Consistent marginals for the spin-½ compass–Heisenberg J₁–J₂ chain

Each site n ∈ ℤ has a spin Sₙ of length ½ (ħ = 1), and

H = Σₙ [Sₙ·Sₙ₊₁ − 0.5 (SˣₙSˣₙ₊₁ + SᶻₙSᶻₙ₊₂) + 0.5 Sₙ·Sₙ₊₂].

Bound the ground-state energy per site, e, by requiring a cluster's density matrix to look translation invariant.

Gaps and percentages come from the printed, rounded numbers.

On S₁…S₄, sharing each term equally among its copies gives

K = (1/3) (S₁·S₂ + S₂·S₃ + S₃·S₄) − (1/6) (Sˣ₁Sˣ₂ + Sˣ₂Sˣ₃ + Sˣ₃Sˣ₄) + (1/4) (S₁·S₃ + S₂·S₄) − (1/4) (Sᶻ₁Sᶻ₃ + Sᶻ₂Sᶻ₄),

whose translates add up to H. The sectors of K begin at −0.43592 for even parity of the number of steps down from all spins up and −0.215 for odd. So e ≥ −0.4360 (bounds are verified and rounded outwards). Averaged over translations, the true state has the same reduced density matrix (marginal) on S₁S₂S₃ and S₂S₃S₄, and minimizing ⟨K⟩ under that condition raises the bound to −0.3665. To see what matters, each row below requires one more operator to have the same mean on all its copies in the cluster. Each was picked for its gain and simplicity, from up to 13 tried at that step.

operator | copies' means in the previous optimal density matrix | e ≥ | part of the full gain so far
Sₙ·Sₙ₊₁ | −0.73, 0.04, −0.73 | −0.3665 | 100%

The multipliers of these conditions add terms that cancel between translates. Rounded, they give the certificate

K′ = 0.25 S₁·S₂ + 0.5 S₂·S₃ + 0.25 S₃·S₄ − 0.125 Sˣ₁Sˣ₂ − 0.25 Sˣ₂Sˣ₃ − 0.125 Sˣ₃Sˣ₄ + 0.25 S₁·S₃ + 0.25 S₂·S₄ − 0.25 Sᶻ₁Sᶻ₃ − 0.25 Sᶻ₂Sᶻ₄.

The sectors of K′ begin at −0.3665 for even parity and −0.320 for odd. The lowest is a root of 64λ³ − 16λ² − 9λ + 2. So e ≥ −0.3665.

On S₁…S₅, equal shares give −0.3721, and equal marginals on S₁…S₄ and S₂…S₅ give −0.3547.

operator | copies' means in the previous optimal density matrix | e ≥ | part of the full gain so far
Sₙ·Sₙ₊₁ | −0.60, −0.30, −0.30, −0.60 | −0.3549 | 99%

Rounded, the multipliers of these conditions give

K″ = 0.2 S₁·S₂ + 0.3 S₂·S₃ + 0.3 S₃·S₄ + 0.2 S₄·S₅ − 0.1 Sˣ₁Sˣ₂ − 0.15 Sˣ₂Sˣ₃ − 0.15 Sˣ₃Sˣ₄ − 0.1 Sˣ₄Sˣ₅ + 0.2 S₁·S₃ + 0.1 S₂·S₄ + 0.2 S₃·S₅ − 0.2 Sᶻ₁Sᶻ₃ − 0.1 Sᶻ₂Sᶻ₄ − 0.2 Sᶻ₃Sᶻ₅.

The sectors of K″ begin at −0.3555 for even parity and −0.3555 for odd. So e ≥ −0.3555. The last row's −0.3549 uses the multipliers before rounding, and the full −0.3547 uses all the conditions, in separate certificates.

Matrix-product states of bond dimension χ give e ≤ −0.334 (χ = 2), −0.3423 (χ = 4), −0.3426 (χ = 8) and −0.3427 (χ = 16 to 32). The best product state found has −0.2500, so the correlation energy is about 0.0927. The table's three lower bounds impose no condition, equal means for the terms of H, and equal marginals. The gap from the third to −0.3427 is given relative to the correlation energy.

cluster | states | no condition | terms of H | marginals | gap | time
S₁S₂S₃ | 8 | −0.3665 | −0.3665 | −0.3665 | 26% | 0.3 s
S₁…S₄ | 16 | −0.4360 | −0.3665 | −0.3665 | 26% | 0.03 s
S₁…S₅ | 32 | −0.3721 | −0.3549 | −0.3547 | 13% | 0.03 s
S₁…S₆ | 64 | −0.394 | −0.3547 | −0.3547 | 13% | 0.07 s
S₁…S₇ | 128 | −0.367 | −0.3495 | −0.3492 | 7.0% | 0.4 s

Hence −0.3492 ≤ e ≤ −0.3427. The lower bound comes from the marginals on S₁…S₇, by a separate certificate that is not printed. On S₁…S₇, operators outside H close 4% of the gap left at −0.3495.

uncertified mean | optimum on 4 spins | on 7 | trial state
Sₙ·Sₙ₊₁ | −0.468 | −0.424 | −0.412
SˣₙSˣₙ₊₁ | −0.122 | −0.111 | −0.105
Sₙ·Sₙ₊₂ | 0.250 | 0.173 | 0.170
SᶻₙSᶻₙ₊₂ | 0.169 | 0.135 | 0.137

The optimum has entropy under 0.01 bits on S₁…S₄ but 1.00 on S₁S₂S₃, a drop that no translation-invariant state can have. On S₁…S₇ the drop is 0.33 bits.

With coefficient g on O = SᶻₙSᶻₙ₊₂, equal marginals within S₁…S₆ and freshly optimized trial states with χ ≤ 16 give:

g | e ≥ | e ≤ | product state | gap | ⟨O⟩ at the optimum | in the trial state
−0.25 | −0.3238 | −0.3199 | −0.1875 | 2.9% | 0.102 | 0.042
−0.5 | −0.3547 | −0.3427 | −0.2500 | 13% | 0.143 | 0.137
−0.75 | −0.395 | −0.383 | −0.313 | 17% | 0.175 | 0.182
−1 | −0.4414 | −0.4318 | −0.3750 | 17% | 0.197 | 0.205
−1.5 | −0.5468 | −0.5405 | −0.5000 | 16% | 0.221 | 0.227